Lattice gas on a chain with the infinite-range repulsion 81(2/3)ʳ, altered at short range

Each site of an infinite chain holds at most one classical particle, and every pair at distance r costs V(r) = 81(2/3)ʳ, except that V(1) = 24 and V(2) = 24. Bound the least energy per site, E₀, over all configurations of density θ = 4/9, 1/2, 5/9 or 7/10.

Bounds, including those on the terms of a sum, are rounded outwards (lower ones down, upper ones up) after allowing for numerical error, so even a round value can move by one in the last place. Gaps come from the printed bounds.

Number the particles along the chain. The distance from one to its k-th successor is an integer with mean k/θ. If a potential U is convex, Jensen's inequality says that it costs least when that distance takes only the two nearest integers. Summing over k gives Hubbard's lower bound.

Here V = 24, 24, 24, 16, 32/3, 64/9, … is not convex, as its second difference is −8 at r = 3. The greatest convex U below V differs from it in U(2) = 928/45, U(3) = 776/45, U(4) = 208/15 and U(5) = 472/45.

Another bound treats distances below R exactly, by a linear program over the frequencies of R-site windows. The positive tail can be dropped, or kept as a convex potential by extending it linearly inwards. For R = 3 the extension is 40 and 32 at r = 1 and 2, which leaves −16 and −8 for the windows. Hubbard's bound on the convex part is then added to theirs.

At θ = 4/9, k = 1 to 4 cost at least (3U(2) + U(3))/4 ≥ 19.7777, (U(4) + U(5))/2 ≥ 12.1777, (U(6) + 3U(7))/4 ≥ 5.3333 and U(9) ≥ 2.1069 per particle. Each further 4 in k adds 9 to the distances, and all those terms add at least 1.4361. The sum, times θ, gives E₀ ≥ 18.147. The most even pattern, 101010100 repeated, has E ≤ 20.538. Domains that repeat 1110000 on 14/27 and 1110001110000 on 13/27 of the chain do better, with E ≤ 19.143. So Hubbard's bound leaves a gap of 5.2% of that energy. The table gives the lower bounds from windows, with their gaps.

R | tail dropped | tail kept
3 | 4.000 (79%) | 12.537 (35%)
6 | 13.234 (31%) | 18.759 (2.0%)
8 | 17.432 (8.9%) | 18.798 (1.8%)
10 | 18.220 (4.8%) | 19.037 (0.55%)

So 19.037 ≤ E₀ ≤ 19.143.

At θ = 1/2, k = 1 costs at least U(2) ≥ 20.622 per particle. Each further step in k adds 2 to the distances, and all those terms add at least 26.666. The sum, times θ, gives E₀ ≥ 23.644. The most even pattern, 10 repeated, has E ≤ 26.401. Repeating 111000 does better, with E ≤ 25.029. So Hubbard's bound leaves a gap of 5.5%.

R | tail dropped | tail kept
3 | 6.000 (76%) | 18.399 (26%)
6 | 18.222 (27%) | 24.622 (1.6%)
8 | 22.888 (8.6%) | 24.797 (0.93%)
10 | 23.884 (4.6%) | 24.992 (0.15%)

So 24.992 ≤ E₀ ≤ 25.029.

At θ = 5/9, k = 1 to 5 cost at least (U(1) + 4U(2))/5 ≥ 21.29777, (2U(3) + 3U(4))/5 ≥ 15.21777, (3U(5) + 2U(6))/5 ≥ 9.13777, (4U(7) + U(8))/5 ≥ 4.42469 and U(9) ≥ 2.10699 per particle. Each further 5 in k adds 9 to the distances, and all those terms add at least 1.99170. The sum, times θ, gives E₀ ≥ 30.098. The most even pattern, 110101010 repeated, has E ≤ 33.872. Domains that repeat 1111000111000 on 13/27 and 1111000 on 14/27 of the chain do better, with E ≤ 32.476. So Hubbard's bound leaves a gap of 7.3%.

R | tail dropped | tail kept
3 | 9.333 (71%) | 25.871 (20%)
6 | 24.197 (25%) | 32.093 (1.2%)
8 | 29.711 (8.5%) | 32.132 (1.1%)
10 | 31.085 (4.3%) | 32.370 (0.33%)

So 32.370 ≤ E₀ ≤ 32.476.

At θ = 7/10, k = 1 to 7 cost at least (4U(1) + 3U(2))/7 ≥ 22.55238, (U(2) + 6U(3))/7 ≥ 17.72698, (5U(4) + 2U(5))/7 ≥ 12.90158, (2U(5) + 5U(6))/7 ≥ 8.07619, (6U(7) + U(8))/7 ≥ 4.51499, (3U(8) + 4U(9))/7 ≥ 2.55849 and U(10) ≥ 1.40466 per particle. Each further 7 in k adds 10 to the distances, and all those terms add at least 1.81913. The sum, times θ, gives E₀ ≥ 50.088. The most even pattern, 1110110110 repeated, has E ≤ 56.631. Domains that repeat 1111100111100 on 13/20 and 1111100 on 7/20 of the chain do better, with E ≤ 55.306. So Hubbard's bound leaves a gap of 9.4%.

R | tail dropped | tail kept
3 | 19.200 (65%) | 49.430 (11%)
6 | 43.599 (21%) | 55.074 (0.42%)
8 | 50.760 (8.2%) | 55.101 (0.37%)
10 | 53.314 (3.6%) | 55.253 (0.096%)

So 55.253 ≤ E₀ ≤ 55.306.

The linear programs took 0.7 s.